Bazley's projection for a perturbed oscillator in two dimensions

(a) A particle in two dimensions has H = −∇² + V with V = V₀ + P, V₀ = r²/4 and P = 6/(r² + 2) (ħ²/2m = 1). E₀ is its lowest energy. Bound E₀ from below using only matrix elements of 1/P.
(b) A particle in two dimensions has H = −∇² + V with V = V₀ + P, V₀ = r²/4 and P = 6/(r² + 2)² (ħ²/2m = 1). E₀ is its lowest energy with angular momentum ℓ = 2. The rest is as in (a).
(c) A particle in two dimensions has H = −∇² + V with V = V₀ + P, V₀ = r²/4 and P = 6/(r² + 2)² (ħ²/2m = 1). E₀ is its lowest energy with angular momentum ℓ = 3. The rest is as in (a).

Bounds are rounded outwards (lower ones down, upper ones up). Gaps and percentages come from the rounded numbers as printed.

(a) The ground state has no node, so work among radial states. Here ∇²ψ = ψ″ + ψ′/r, with weight r.

With V₀ alone the levels are eₙ = (1/2)(4n + 2), so E₀ ≥ 1. As P > 0, Cauchy–Schwarz gives P ≥ Σ|φᵢ⟩(M⁻¹)ᵢⱼ⟨φⱼ| over the first few eigenfunctions, with Mᵢⱼ = (φᵢ, φⱼ/P). This leaves all other levels unmoved. Here 1/P = r²/6 + 1/3. In units of ‖φ₀‖², integrals are averages over e^(−r²/2), with ⟨rⁿ⁺²⟩/⟨rⁿ⟩ = n + 2.

Start with φ₀ = e^(−r²/4):
  M₀₀ = ⟨1/3 + r²/6⟩ = 1/3 + 1/3 = 2/3
The lowest level moves to 1 + 3/2 = 5/2, which is under e₁ = 3 and so bounds E₀.

Add φ₁ = (1 − r²/2)e^(−r²/4), of energy 3 and squared norm 1:
  M₀₁ = ⟨1/3 − r⁴/12⟩ = 1/3 − 2/3 = −1/3
  M₁₁ = ⟨1/3 − r²/6 − r⁴/12 + r⁶/24⟩ = 1/3 − 1/3 − 2/3 + 2 = 4/3
On this span the operator is diag(e) + M⁻¹diag(‖φ‖²) = [[19/7, 3/7], [3/7, 27/7]]. Its characteristic equation 7E² − 46E + 72 = 0 has no root below 18/7, which is under e₂ = 5 and so bounds E₀.

Add φ₂ = (1 − r² + r⁴/8)e^(−r²/4), of energy 5 and squared norm 1:
  M₀₂ = ⟨1/3 − r²/6 − r⁴/8 + r⁶/48⟩ = 1/3 − 1/3 − 1 + 1 = 0
  M₁₂ = ⟨1/3 − r²/3 − r⁴/24 + r⁶/12 − r⁸/96⟩ = 1/3 − 2/3 − 1/3 + 4 − 4 = −2/3
  M₂₂ = ⟨1/3 − r²/2 + r⁴/12 + r⁶/8 − 7r⁸/192 + r¹⁰/384⟩ = 1/3 − 1 + 2/3 + 6 − 14 + 10 = 2
On this span the operator is diag(e) + M⁻¹diag(‖φ‖²) = [[47/17, 9/17, 3/17], [9/17, 69/17, 6/17], [3/17, 6/17, 191/34]]. Its characteristic equation 34E³ − 423E² + 1670E − 2076 = 0 has no root below 2.57495, which is under e₃ = 7 and so bounds E₀.

Upper bound. Take ψ = (2 + r²)φ with φ = e^(−3r²/10), where the prefactor cancels the denominator of P. Averaging over the normalized φ², ⟨rⁿ⁺²⟩/⟨rⁿ⟩ = 5(n + 2)/6, so ⟨r²⟩ = 5/3, ⟨r⁴⟩ = 50/9 and ⟨r⁶⟩ = 250/9. Then
  norm = ⟨r⁴ + 4r² + 4⟩ = 50/9 + 20/3 + 4 = 146/9
  kinetic = ⟨9r⁶/25 − 24r⁴/25 + 16r²/25⟩ = 10 − 16/3 + 16/15 = 86/15
  potential = ⟨r⁶/4 + r⁴ + 7r² + 12⟩ = 125/18 + 50/9 + 35/3 + 12 = 217/6
and E₀ ≤ (86/15 + 217/6)/(146/9) = 3771/1460 < 2.58288.

So 2.57495 ≤ E₀ ≤ 2.58288, a gap of 0.50% of the shift that P causes (1.58). Numerically (uncertified) E₀ ≈ 2.575827. On the same scale the lower bounds 1.00000, 2.50000, 2.57142 and 2.57495 miss it by 100%, 4.8%, 0.28% and 0.056%, and the upper by 0.45%.

(b) Writing ψ = r²e^(2iθ)f(r) makes f a radial function in 6 dimensions, with ∇²f = f″ + 5f′/r and weight r⁵.

With V₀ alone the levels are eₙ = (1/2)(4n + 6), so E₀ ≥ 3. Here 1/P = r⁴/6 + 2r²/3 + 2/3. In units of ‖φ₀‖², integrals are averages over e^(−r²/2), with ⟨rⁿ⁺²⟩/⟨rⁿ⟩ = n + 6.

Start with φ₀ = e^(−r²/4):
  M₀₀ = ⟨2/3 + 2r²/3 + r⁴/6⟩ = 2/3 + 4 + 8 = 38/3
The lowest level moves to 3 + 3/38 = 117/38, which is under e₁ = 5 and so bounds E₀.

Add φ₁ = (1 − r²/6)e^(−r²/4), of energy 5 and squared norm 1/3:
  M₀₁ = ⟨2/3 + 5r²/9 + r⁴/18 − r⁶/36⟩ = 2/3 + 10/3 + 8/3 − 40/3 = −20/3
  M₁₁ = ⟨2/3 + 4r²/9 − r⁴/27 − r⁶/27 + r⁸/216⟩ = 2/3 + 8/3 − 16/9 − 160/9 + 80/3 = 94/9
On this span the operator is diag(e) + M⁻¹diag(‖φ‖²) = [[3699/1186, 15/593], [45/593, 5987/1186]]. Its characteristic equation 2372E² − 19372E + 37341 = 0 has no root below 3.117, which is under e₂ = 7 and so bounds E₀.

Upper bound. Take f = (2 + r²)φ with φ = e^(−r²/3), where the prefactor cancels the denominator of P. Averaging over the normalized φ², ⟨rⁿ⁺²⟩/⟨rⁿ⟩ = 3(n + 6)/4, so ⟨r²⟩ = 9/2, ⟨r⁴⟩ = 27 and ⟨r⁶⟩ = 405/2. Then
  norm = ⟨r⁴ + 4r² + 4⟩ = 27 + 18 + 4 = 49
  kinetic = ⟨4r⁶/9 − 8r⁴/9 + 4r²/9⟩ = 90 − 24 + 2 = 68
  potential = ⟨r⁶/4 + r⁴ + r² + 6⟩ = 405/8 + 27 + 9/2 + 6 = 705/8
and E₀ ≤ (68 + 705/8)/49 = 1249/392 < 3.187.

So 3.117 ≤ E₀ ≤ 3.187, a gap of 46% of the shift that P causes (0.151). Numerically (uncertified) E₀ ≈ 3.1510. On the same scale the lower bounds 3.000, 3.078 and 3.117 miss it by 100%, 48% and 23%, and the upper by 24%.

(c) Writing ψ = r³e^(3iθ)f(r) makes f a radial function in 8 dimensions, with ∇²f = f″ + 7f′/r and weight r⁷.

With V₀ alone the levels are eₙ = (1/2)(4n + 8), so E₀ ≥ 4. Here 1/P = r⁴/6 + 2r²/3 + 2/3. In units of ‖φ₀‖², integrals are averages over e^(−r²/2), with ⟨rⁿ⁺²⟩/⟨rⁿ⟩ = n + 8.

Start with φ₀ = e^(−r²/4):
  M₀₀ = ⟨2/3 + 2r²/3 + r⁴/6⟩ = 2/3 + 16/3 + 40/3 = 58/3
The lowest level moves to 4 + 3/58 = 235/58, which is under e₁ = 6 and so bounds E₀.

Add φ₁ = (1 − r²/8)e^(−r²/4), of energy 6 and squared norm 1/4:
  M₀₁ = ⟨2/3 + 7r²/12 + r⁴/12 − r⁶/48⟩ = 2/3 + 14/3 + 20/3 − 20 = −8
  M₁₁ = ⟨2/3 + r²/2 + r⁴/96 − r⁶/32 + r⁸/384⟩ = 2/3 + 4 + 5/6 − 30 + 35 = 21/2
On this span the operator is diag(e) + M⁻¹diag(‖φ‖²) = [[1133/278, 2/139], [8/139, 5033/834]]. Its characteristic equation 1668E² − 16864E + 41023 = 0 has no root below 4.075, which is under e₂ = 8 and so bounds E₀.

Upper bound. Take f = (2 + r²)φ with φ = e^(−r²/3), where the prefactor cancels the denominator of P. Averaging over the normalized φ², ⟨rⁿ⁺²⟩/⟨rⁿ⟩ = 3(n + 8)/4, so ⟨r²⟩ = 6, ⟨r⁴⟩ = 45 and ⟨r⁶⟩ = 405. Then
  norm = ⟨r⁴ + 4r² + 4⟩ = 45 + 24 + 4 = 73
  kinetic = ⟨4r⁶/9 − 8r⁴/9 + 4r²/9⟩ = 180 − 40 + 8/3 = 428/3
  potential = ⟨r⁶/4 + r⁴ + r² + 6⟩ = 405/4 + 45 + 6 + 6 = 633/4
and E₀ ≤ (428/3 + 633/4)/73 = 3611/876 < 4.1222.

So 4.0750 ≤ E₀ ≤ 4.1222, a gap of 50% of the shift that P causes (0.0936). Numerically (uncertified) E₀ ≈ 4.09360. On the same scale the lower bounds 4.0000, 4.0517 and 4.0750 miss it by 100%, 45% and 20%, and the upper by 31%.